A triangle in the magnetic field B = 2.5

The vertices are (0, 0), (6, 2) and (3, 4). Bound the lowest eigenvalue λ₁ of the continuum (−i∇ − A)², with curl A = B and hard walls.

Bounds, including that on |A|, are rounded outwards (lower ones down, upper ones up). Percentages come from the printed bounds.

The flux is 2.5×9/2π = 3.58 quanta. Take A = B(0.2x − 0.7y + 1.1, 0.3x − 0.2y − 0.6).

corner | A/B | squared
(0, 0) | (1.1, −0.6) | 1.57
(6, 2) | (0.9, 0.8) | 1.45
(3, 4) | (−1.1, −0.5) | 1.46

So |A| ≤ 1.26B, and by the triangle inequality no √λₙ moves faster than 1.26 per unit of B. If the bound so carried for level n exceeds Ritz value n − 1, Lehmann–Goerisch restores tight lower bounds below n. Each step thus spends at least one level. At B = 0, where Lehmann–Goerisch starts the chain from Liu's bound on a higher level, 2.8622 ≤ λ₁ ≤ 2.8623. Each row carries one bound to the next field, checks it against the Ritz value below it, and encloses λ₁ there.

at the old B | new B | carried bound | Ritz | λ₁
λ₂₇ ≥ 48.46 | 0.02 | (√48.46 − 0.0252)² ≥ 48.10 | λ₂₆ ≤ 46.76 | 2.862 to 2.863
λ₂₆ ≥ 45.76 | 0.04 | (√45.76 − 0.0252)² ≥ 45.41 | λ₂₅ ≤ 44.47 | 2.862 to 2.863
λ₂₄ ≥ 42.70 | 0.06 | (√42.70 − 0.0252)² ≥ 42.37 | λ₂₃ ≤ 41.41 | 2.862 to 2.863
λ₂₂ ≥ 39.62 | 0.08 | (√39.62 − 0.0252)² ≥ 39.30 | λ₂₁ ≤ 38.22 | 2.863 to 2.864
λ₂₁ ≥ 37.66 | 0.1 | (√37.66 − 0.0252)² ≥ 37.35 | λ₂₀ ≤ 36.35 | 2.863 to 2.864
λ₁₉ ≥ 35.51 | 0.16 | (√35.51 − 0.0756)² ≥ 34.61 | λ₁₈ ≤ 33.42 | 2.865 to 2.866
λ₁₈ ≥ 33.14 | 0.2 | (√33.14 − 0.0504)² ≥ 32.56 | λ₁₇ ≤ 32.00 | 2.866 to 2.867
λ₁₇ ≥ 31.70 | 0.26 | (√31.70 − 0.0756)² ≥ 30.85 | λ₁₆ ≤ 30.30 | 2.869 to 2.870
λ₁₆ ≥ 30.09 | 0.34 | (√30.09 − 0.1008)² ≥ 28.99 | λ₁₅ ≤ 28.64 | 2.875 to 2.876
λ₁₅ ≥ 28.41 | 0.46 | (√28.41 − 0.1512)² ≥ 26.82 | λ₁₄ ≤ 26.34 | 2.885 to 2.886
λ₁₄ ≥ 26.20 | 0.54 | (√26.20 − 0.1008)² ≥ 25.17 | λ₁₃ ≤ 24.97 | 2.894 to 2.895
λ₁₂ ≥ 24.16 | 0.72 | (√24.16 − 0.2268)² ≥ 21.98 | λ₁₁ ≤ 21.88 | 2.919 to 2.920
λ₁₁ ≥ 21.66 | 0.84 | (√21.66 − 0.1512)² ≥ 20.27 | λ₁₀ ≤ 20.03 | 2.939 to 2.940
λ₁₀ ≥ 19.97 | 0.94 | (√19.97 − 0.126)² ≥ 18.85 | λ₉ ≤ 18.60 | 2.959 to 2.960
λ₉ ≥ 18.56 | 1.14 | (√18.56 − 0.252)² ≥ 16.45 | λ₈ ≤ 16.23 | 3.004 to 3.005
λ₈ ≥ 16.20 | 1.2 | (√16.20 − 0.0756)² ≥ 15.59 | λ₇ ≤ 15.33 | 3.019 to 3.020
λ₇ ≥ 15.31 | 1.42 | (√15.31 − 0.2772)² ≥ 13.21 | λ₆ ≤ 13.13 | 3.081 to 3.082
λ₆ ≥ 13.10 | 1.62 | (√13.10 − 0.252)² ≥ 11.33 | λ₅ ≤ 11.13 | 3.146 to 3.147
λ₅ ≥ 11.12 | 1.8 | (√11.12 − 0.2268)² ≥ 9.658 | λ₄ ≤ 9.620 | 3.212 to 3.213
λ₄ ≥ 9.608 | 2.08 | (√9.608 − 0.3528)² ≥ 7.545 | λ₃ ≤ 7.431 | 3.326 to 3.327
λ₃ ≥ 7.428 | 2.4 | (√7.428 − 0.4032)² ≥ 5.392 | λ₂ ≤ 5.286 | 3.475 to 3.476
λ₂ ≥ 5.284 | 2.5 | (√5.284 − 0.126)² ≥ 4.720 | λ₁ ≤ 3.526 | 3.52593 to 3.52594

After 22 steps with 526 quintic functions (6.8 s), 3.52593 ≤ λ₁ ≤ 3.52594, a width of 0.0015% of the magnetic shift, which is about 3.52594 − 2.8622 = 0.66374. The Landau bound λ₁ ≥ B reaches 71% of λ₁, and the diamagnetic bound, which is the field-free 2.8622, reaches 81%. Uncertified, the field-free state has the position covariance C ≈ [0.330, 0.068; 0.068, 0.210], so its shift B² det C/tr C ≈ 0.749 in the best linear gauge is 1.13 times the true one.